A rank-one comparison for the transverse-field Ising model on a graph of six sites and eight bonds

Each site has a spin ½ with Pauli matrices X, Y, Z, and a string is a product of these. Enclose the lowest eigenvalue E₀ of
  (a) H = 2Z₁Z₂ + 2Z₂Z₃ + 2Z₂Z₄ + Z₂Z₅ + Z₃Z₅ + Z₃Z₆ + Z₄Z₅ + Z₄Z₆ − 5X₁ − 4X₂ − 4X₃ − 4X₄ − 4X₅ − 5X₆
  (b) H = Z₁Z₂ + Z₂Z₃ + Z₂Z₄ + Z₂Z₅ + 2Z₃Z₅ + Z₃Z₆ + 2Z₄Z₅ + Z₄Z₆ − 4X₁ − 3X₂ − 3X₃ − 3X₄ − 3X₅ − 3X₆
  (c) H = Z₁Z₂ + 2Z₂Z₃ + 2Z₂Z₄ + 2Z₂Z₅ + Z₃Z₅ + 2Z₃Z₆ + Z₄Z₅ + 2Z₄Z₆ − 2X₁ − 3X₂ − 2X₃ − 2X₄ − 3X₅ − 2X₆

Bounds, including intermediate ones, are rounded outwards (lower ones down, upper ones up). Percentages come from the rounded numbers as printed.

(a) Write H = T + V, with T the field. Flipping all spins changes neither. In the Z basis and in binary order from all up, with the first spin kept up, V = 11, 7, 5, 1, 3, 3, 1, 1, 3, 3, 1, 1, −5, −1, −3, 1, −3, −7, −5, −9, −3, −3, −1, −1, −3, −3, −1, −1, −3, 1, 3, 7. Adding the two minima gives E₀ ≥ −26 − 9 = −35.

By Perron–Frobenius the ground state is even under that flip, and an even excitation of T's ground state φ reverses at least two X's. In the even sector, T's lowest level is −26 and its next is Δ = 2(4 + 4) = 16 higher, so there T ≥ −10 − 16|φ⟩⟨φ|. With D = V + 17.06, this gives H + 27.06 ≥ D − Δ|φ⟩⟨φ|. As D is positive, the right side is nonnegative just when ⟨φ|D⁻¹|φ⟩ ≤ 1/Δ, and φ weights all configurations equally. Counting equal values of V together, 32⟨φ|D⁻¹|φ⟩ is
  1/8.06 + 1/10.06 + 2/12.06 + 7/14.06 + 5/16.06 + 7/18.06 + 5/20.06 + 1/22.06 + 2/24.06 + 1/28.06 ≤ 1.9995 ≤ 32/16,
which proves E₀ ≥ −27.06.

For an upper bound, start from the state with X₁ = X₂ = X₃ = X₄ = X₅ = X₆ = 1. With c = cos θ and s = sin θ, U = exp(iθG/2) has U†PU = cP + i·sPG if P anticommutes with G. Apply U in turn for
  G = Y₂Z₄, c₁ = 24/25, s₁ = −7/25
  G = Z₂Y₃, c₂ = 24/25, s₂ = −7/25
  G = Y₁Z₂, c₃ = 24/25, s₃ = −7/25
Only products of the fixed strings have nonzero means in the starting state, so ⟨Z₁Z₂⟩ = s₃ = −7/25, ⟨Z₂Z₃⟩ = s₂ = −7/25, ⟨Z₂Z₄⟩ = s₁ = −7/25, ⟨Z₂Z₅⟩ = ⟨Z₃Z₅⟩ = ⟨Z₃Z₆⟩ = ⟨Z₄Z₅⟩ = ⟨Z₄Z₆⟩ = 0, ⟨X₁⟩ = c₃ = 24/25, ⟨X₂⟩ = c₁c₂c₃ = 13824/15625, ⟨X₃⟩ = c₂ = 24/25, ⟨X₄⟩ = c₁ = 24/25, ⟨X₅⟩ = ⟨X₆⟩ = 1. This gives ⟨H⟩ = 2·(−7/25) + 2·(−7/25) + 2·(−7/25) − 5·(24/25) − 4·(13824/15625) − 4·(24/25) − 4·(24/25) − 4 − 5 ≤ −26.6989.

Hence −27.06 ≤ E₀ ≤ −26.6989, a gap of 52% of the trial energy's depth below the lowest level of the field alone (at −26). Numerically (uncertified) E₀ ≈ −26.9810, so the upper bound has 78% of the slack.

(b) Now V = 10, 6, 0, −4, 2, 2, 0, 0, 2, 2, 0, 0, −6, −2, 0, 4, 2, −2, −4, −8, −2, −2, 0, 0, −2, −2, 0, 0, −6, −2, 4, 8. Adding the two minima gives E₀ ≥ −19 − 8 = −27.

In the even sector, T's lowest level is −19 and its next is Δ = 2(3 + 3) = 12 higher, so there T ≥ −7 − 12|φ⟩⟨φ|. With D = V + 13.17, this gives H + 20.17 ≥ D − Δ|φ⟩⟨φ|. Then 32⟨φ|D⁻¹|φ⟩ is
  1/5.17 + 2/7.17 + 2/9.17 + 7/11.17 + 10/13.17 + 5/15.17 + 2/17.17 + 1/19.17 + 1/21.17 + 1/23.17 ≤ 2.6651 ≤ 32/12,
which proves E₀ ≥ −20.17.

For an upper bound, take these blocks side by side (unnormalized, with Z = 1 on ↑):
  5|↑↑⟩ + 6|↑↓⟩ + 6|↓↑⟩ + 5|↓↓⟩ on sites 1 and 2, with ⟨X₁⟩ = ⟨X₂⟩ = 60/61, ⟨Z₂⟩ = 0, ⟨Z₁Z₂⟩ = −11/61
  3|↑↑↑⟩ + 6|↑↑↓⟩ + 4|↑↓↑⟩ + 4|↑↓↓⟩ + 4|↓↑↑⟩ + 4|↓↑↓⟩ + 6|↓↓↑⟩ + 3|↓↓↓⟩ on sites 3, 4 and 5, with ⟨X₃⟩ = ⟨X₄⟩ = 72/77, ⟨Z₃⟩ = ⟨Z₄⟩ = ⟨Z₅⟩ = 0, ⟨X₅⟩ = 68/77, ⟨Z₃Z₅⟩ = ⟨Z₄Z₅⟩ = −27/77
  |↑⟩ + |↓⟩ on site 6, with ⟨X₆⟩ = 1, ⟨Z₆⟩ = 0
A term's mean is the product of its parts' means in the blocks. This gives ⟨H⟩ = −11/61 + 2·(−27/77) + 2·(−27/77) − 4·(60/61) − 3·(60/61) − 3·(72/77) − 3·(72/77) − 3·(68/77) − 3 ≤ −19.7279.

Hence −20.17 ≤ E₀ ≤ −19.7279, a gap of 61% of the trial energy's depth below the lowest level of the field alone (at −19). Numerically E₀ ≈ −20.1009, so the upper bound has 84% of the slack.

(c) Now V = 13, 5, 5, −3, 3, 3, −1, −1, 3, 3, −1, −1, −7, 1, −7, 1, −1, −9, −1, −9, −3, −3, 1, 1, −3, −3, 1, 1, −5, 3, 3, 11. Adding the two minima gives E₀ ≥ −14 − 9 = −23.

In the even sector, T's lowest level is −14 and its next is Δ = 2(2 + 2) = 8 higher, so there T ≥ −6 − 8|φ⟩⟨φ|. With D = V + 11.04, this gives H + 17.04 ≥ D − Δ|φ⟩⟨φ|. Then 32⟨φ|D⁻¹|φ⟩ is
  2/2.04 + 2/4.04 + 1/6.04 + 5/8.04 + 6/10.04 + 6/12.04 + 6/14.04 + 2/16.04 + 1/22.04 + 1/24.04 ≤ 3.9979 ≤ 32/8,
which proves E₀ ≥ −17.04.

For an upper bound, start from the state with X₁ = X₂ = X₃ = X₄ = X₅ = X₆ = 1. Apply U in turn for
  G = Y₄Z₆, c₁ = 15/17, s₁ = −8/17
  G = Y₃Z₆, c₂ = 15/17, s₂ = −8/17
  G = Y₂Z₃, c₃ = 15/17, s₃ = −8/17
  G = Z₂Y₄, c₄ = 12/13, s₄ = −5/13
Then ⟨Z₁Z₂⟩ = ⟨Z₂Z₅⟩ = ⟨Z₃Z₅⟩ = ⟨Z₄Z₅⟩ = 0, ⟨Z₂Z₃⟩ = s₃ = −8/17, ⟨Z₂Z₄⟩ = s₁s₂s₃c₄ + c₁s₄ = −27819/63869, ⟨Z₃Z₆⟩ = s₂ = −8/17, ⟨Z₄Z₆⟩ = s₁c₄ + c₁s₂s₃s₄ = −32544/63869, ⟨X₁⟩ = ⟨X₅⟩ = 1, ⟨X₂⟩ = c₃c₄ = 180/221, ⟨X₃⟩ = c₂c₃ = 225/289, ⟨X₄⟩ = c₁c₄ − s₁s₂s₃s₄ = 49460/63869, ⟨X₆⟩ = c₁c₂ = 225/289. This gives ⟨H⟩ = 2·(−8/17) + 2·(−27819/63869) + 2·(−8/17) + 2·(−32544/63869) − 2 − 3·(180/221) − 2·(225/289) − 2·(49460/63869) − 3 − 2·(225/289) ≤ −15.8789.

Hence −17.04 ≤ E₀ ≤ −15.8789, a gap of 62% of the trial energy's depth below the lowest level of the field alone (at −14). Numerically E₀ ≈ −16.4880, so the upper bound has 52% of the slack.